Weighted Anderson clusters for a spin-(½, ½, 3/2) Heisenberg strip with three sites, two triangles and one square per cell

Each cell n ∈ ℤ has spins aₙ, bₙ and cₙ of lengths ½, ½ and 3/2 (ħ = 1), and

H = Σₙ [aₙ·bₙ + aₙ·cₙ + aₙ·bₙ₊₁ + bₙ·aₙ₊₁ + bₙ·cₙ₊₁ + cₙ·bₙ₊₁].

Bound the ground-state energy per cell, e, by sharing each coupling among its copies in a finite cluster, equally and then optimally.

Gaps come from the printed, rounded bounds.

If the translates of K add up to H, then e is at least K's lowest level. All bounds are verified and rounded outwards. On the consecutive sites a₁, b₁, c₁, a₂, b₂, c₂ (written a₁…c₂), equal shares give

K = (1/2) (a₁·b₁ + a₂·b₂ + a₁·c₁ + a₂·c₂) + a₁·b₂ + b₁·a₂ + b₁·c₂ + c₁·b₂.

The lowest sectors of K begin at −3.395 for total spin 0 (6 multiplets), −3.303 for 1 (14), −2.863 for 2 (15) and −2.446 for 3 (11). So e ≥ −3.395.

On c₁…c₃, equal shares give

K = (1/2) (a₂·b₂ + a₃·b₃ + a₂·c₂ + a₃·c₃ + c₁·b₂ + c₂·b₃) + a₂·b₃ + b₂·a₃ + b₂·c₃.

The lowest sectors of K begin at −2.727 for total spin ½ (29 multiplets), −3.0641 for 3/2 (46), −2.967 for 5/2 (45) and −2.737 for 7/2 (32). So e ≥ −3.065.

The lowest multiplet has ⟨a₂·b₂⟩ = −0.20 and ⟨a₃·b₃⟩ = −0.32; ⟨a₂·c₂⟩ = −1.21 and ⟨a₃·c₃⟩ = −1.11; ⟨c₁·b₂⟩ = −0.81 and ⟨c₂·b₃⟩ = −1.11. To first order, moving part of a positive coupling to a copy with a higher mean raises the level, though the joint optimum need not follow this for every copy. Optimizing and rounding gives

K = 0.8 a₂·b₂ + 0.2 a₃·b₃ + 0.6 a₂·c₂ + 0.4 a₃·c₃ + a₂·b₃ + b₂·a₃ + b₂·c₃ + 0.7 c₁·b₂ + 0.3 c₂·b₃.

The lowest sectors of K begin at −2.945 for total spin ½, −2.9952 for 3/2, −2.890 for 5/2 and −2.837 for 7/2. So e ≥ −2.996. This cluster's −2.990 in the table below uses the shares before rounding.

Matrix-product states of bond dimension χ give e ≤ −2.494 (χ = 2), −2.768 (χ = 4), −2.851 (χ = 8), −2.858 (χ = 16), −2.861 (χ = 32) and −2.862 (χ = 48). For 8 of the 13 clusters tried, picked by their results, the table has the lower bound with equal shares, that level's total spin, and the bound with optimized shares. A gap is the distance to −2.862 as a fraction of |e| ≈ 2.862.

cluster | spins | states | equal shares | total spin | gap | optimized | gap | time
a₁…c₂ | 6 | 256 | −3.395 | 0 | 19% | −3.395 | 19% | 0.01 s
c₁…c₃ | 7 | 1024 | −3.065 | 3/2 | 7.1% | −2.990 | 4.5% | 0.08 s
a₁…b₃ | 8 | 1024 | −3.551 | 1 | 24% | −3.334 | 16% | 0.1 s
b₁…c₃ | 8 | 2048 | −3.117 | 2 | 8.9% | −2.973 | 3.9% | 0.2 s
c₁…a₄ | 8 | 2048 | −3.333 | 1 | 16% | −2.990 | 4.5% | 0.2 s
a₁…c₃ | 9 | 4096 | −3.098 | 3/2 | 8.2% | −2.925 | 2.2% | 0.4 s
c₁…c₄ | 10 | 16384 | −2.992 | 0 | 4.5% | −2.925 | 2.2% | 7 s
a₁…b₄ | 11 | 16384 | −3.237 | 3/2 | 13% | −2.924 | 2.2% | 2 s

So −2.924 ≤ e ≤ −2.862. The lower bound comes from the row a₁…b₄, whose shares are listed below. Optimized, c₁…c₃ already beats the −2.992 of ten spins with equal shares.

On a₁…b₄, the rounded shares below, listed from left to right, prove e ≥ −2.924. At the optimum, some state of the lowest level gives all copies of a term one mean. The means are uncertified.

term | copies' means at equal shares | new shares | common mean at the optimum | trial state
aₙ·bₙ | −0.10, −0.12, −0.14, −0.29 | 0.01, 0.96, 0.03, 0 | −0.252 | −0.250
aₙ·cₙ | −1.23, −1.20, −1.18 | 0.19, 0.59, 0.22 | −1.200 | −1.193
aₙ·bₙ₊₁ | 0.15, 0.21, 0.19 | 0.75, 0.17, 0.08 | 0.191 | 0.188
bₙ·aₙ₊₁ | 0.24, 0.21, −0.26 | 0.29, 0.73, −0.02 | 0.191 | 0.188
bₙ·cₙ₊₁ | −1.23, −1.06 | 0.1, 0.9 | −0.928 | −0.898
cₙ·bₙ₊₁ | −0.74, −1.09, −1.08 | 0.9, 0.07, 0.03 | −0.924 | −0.898

Periodic rings have the uncertified energies per cell −2.6800 for 3 cells (above [−2.924, −2.862]) and −2.9200 for 4 (inside).

With coupling J on cₙ·bₙ₊₁, the cluster c₁…c₃ has these rounded best shares. The upper bounds use χ ≤ 16.

J | equal-share bound | shares of aₙ·bₙ | aₙ·cₙ | cₙ·bₙ₊₁ | e ≥ | e ≤
0.25 | −2.649 | 0.8, 0.2 | 0.6, 0.4 | 0, 0.25 | −2.507 | −2.407
0.5 | −2.664 | 0.83, 0.17 | 0.61, 0.39 | 0.23, 0.27 | −2.604 | −2.494
1.5 | −3.577 | 0.9, 0.1 | 0.6, 0.4 | 1.2, 0.3 | −3.502 | −3.354
2 | −4.130 | 0.9, 0.1 | 0.7, 0.3 | 1.7, 0.3 | −4.052 | −3.906